Seven quantum particles joined as a network of 11 bonds: bounds from springs

Seven distinguishable particles of mass 1, except that numbers 4 and 5 have mass 4, move in the two-dimensional continuum at zero total momentum. They are bonded along 14, 15, 25, 26, 27, 34, 36, 37, 47, 56, 67, and H = Σpᵢ²/2mᵢ + Σ_bonds v(r), with ħ = 1. Bound the ground-state energy E for v = −1/r and v = r⁶.

Bounds are rounded outwards (lower ones down, upper ones up), and the constants in their formulas in the safe direction. Percentages come from the printed numbers.

If the kinetic energy is at least Σap², with each p conjugate to its bond, then E is at least the sum of the lowest levels e(a) of ap² + v. The naive split divides each particle's 1/2m equally among its bonds. Any springs kr²/2 on the bonds give a split that wastes nothing: if their ground state has ⟨r²⟩ = D on a bond, then a = kD²/2 and p = Σₗ⟨rₗ·r⟩pₗ/⟨r²⟩ (optimized Hall–Post). In the tables D, a and e are rounded down in turn, and sums count each bond of a row. For k = 1 the normal modes' z = ω² solve (z − 5)(4z² − 15z + 13)(4z³ − 35z² + 82z − 37) = 0, and are 0.590, 1.36, 2.39, 3.10, 5, 5.06, so Σω = ΣD ≈ 9.726.
bonds | naive a | D | a
14, 15 | 1/4 + 1/24 = 7/24 | 0.90487 | 0.40939
25, 34 | 1/6 + 1/24 = 5/24 | 0.80047 | 0.32037
26, 37 | 1/6 + 1/8 = 7/24 | 0.96090 | 0.46166
27, 36 | 1/6 + 1/8 = 7/24 | 0.98658 | 0.48667
47, 56 | 1/24 + 1/8 = 1/6 | 0.75495 | 0.28497
67 | 1/8 + 1/8 = 1/4 | 0.91068 | 0.41466

For v = −1/r, scaling gives e(a) = −1/a. The best springs obey k ∝ 1/D^(3/2), solved by iteration (0.06 s) and rounded.
bond | naive e | e at k = 1 | tuned k | D | a | e
14 (×2) | −3.429 | −2.443 | 0.65 | 1.1073 | 0.3984 | −2.511
25 (×2) | −4.800 | −3.122 | 0.88 | 0.9067 | 0.3617 | −2.765
26 (×2) | −3.429 | −2.167 | 0.59 | 1.1794 | 0.4103 | −2.438
27 (×2) | −3.429 | −2.055 | 0.54 | 1.2492 | 0.4213 | −2.374
47 (×2) | −6.000 | −3.510 | 1 | 0.8309 | 0.3451 | −2.898
67 | −4.000 | −2.412 | 0.63 | 1.1279 | 0.4007 | −2.496
Summing over bonds gives E ≥ −46.174 (naive), −29.006 (k = 1) and −28.468 (tuned k). Parabolas α + 3.05 kr²/2 that touch v lie above it, so envelope theory gives Σα + Σω ≤ −21.345 + 8.149 × √3.05, and E ≤ −7.113. A Gaussian with variances sD has ⟨H⟩ ≤ 2.0372/s − 13.495/√s, so E ≤ −22.348 at s = 0.0911. Write it as exp(−ρ²/4s). Any function of this hyperradius ρ sees at most −0.67907∇² − 43.753/ρ in 12 dimensions, the operator that reproduces those terms, so E ≤ −23.297.
Thus −28.468 ≤ E ≤ −23.297. Relative to the best upper bound, the three splits fall short by 98%, 25% and 22%, and the envelope misses by 69%. Tuning the springs closes 9% of the gap left at k = 1.

For v = r⁶, scaling gives e(a) ≥ 2.60938 a^(3/4). The best springs obey k ∝ D², solved by iteration (0.06 s) and rounded.
bond | naive e | e at k = 1 | tuned k | D | a | e
14 (×2) | 1.035 | 1.3354 | 0.89 | 0.96695 | 0.41607 | 1.3517
25 (×2) | 0.804 | 1.1111 | 0.76 | 0.88716 | 0.29908 | 1.0553
26 (×2) | 1.035 | 1.4614 | 0.97 | 1.00665 | 0.49147 | 1.5316
27 (×2) | 1.035 | 1.5204 | 1 | 1.02055 | 0.52076 | 1.5996
47 (×2) | 0.680 | 1.0177 | 0.69 | 0.85125 | 0.24999 | 0.9225
67 | 0.922 | 1.3483 | 0.89 | 0.95997 | 0.41008 | 1.3371
Summing over bonds gives E ≥ 10.100 (naive), 14.2403 (k = 1) and 14.2585 (tuned k). Parabolas α + 2.5 kr²/2 that touch v lie below it, so envelope theory gives Σα + Σω ≥ −4.788 + 9.092 × √2.5, and E ≥ 9.587. A Gaussian with variances sD has ⟨H⟩ ≤ 2.2733/s + 455.49 s³, so E ≤ 15.009 at s = 0.202. Functions of its hyperradius see at most −0.75777∇² + 0.16946 ρ⁶ in 12 dimensions, so E ≤ 14.756.
Thus 14.2585 ≤ E ≤ 14.756. Relative to the best upper bound, the three splits fall short by 32%, 3.5% and 3.4%, and the envelope misses by 35%. Tuning the springs closes 4% of the gap left at k = 1.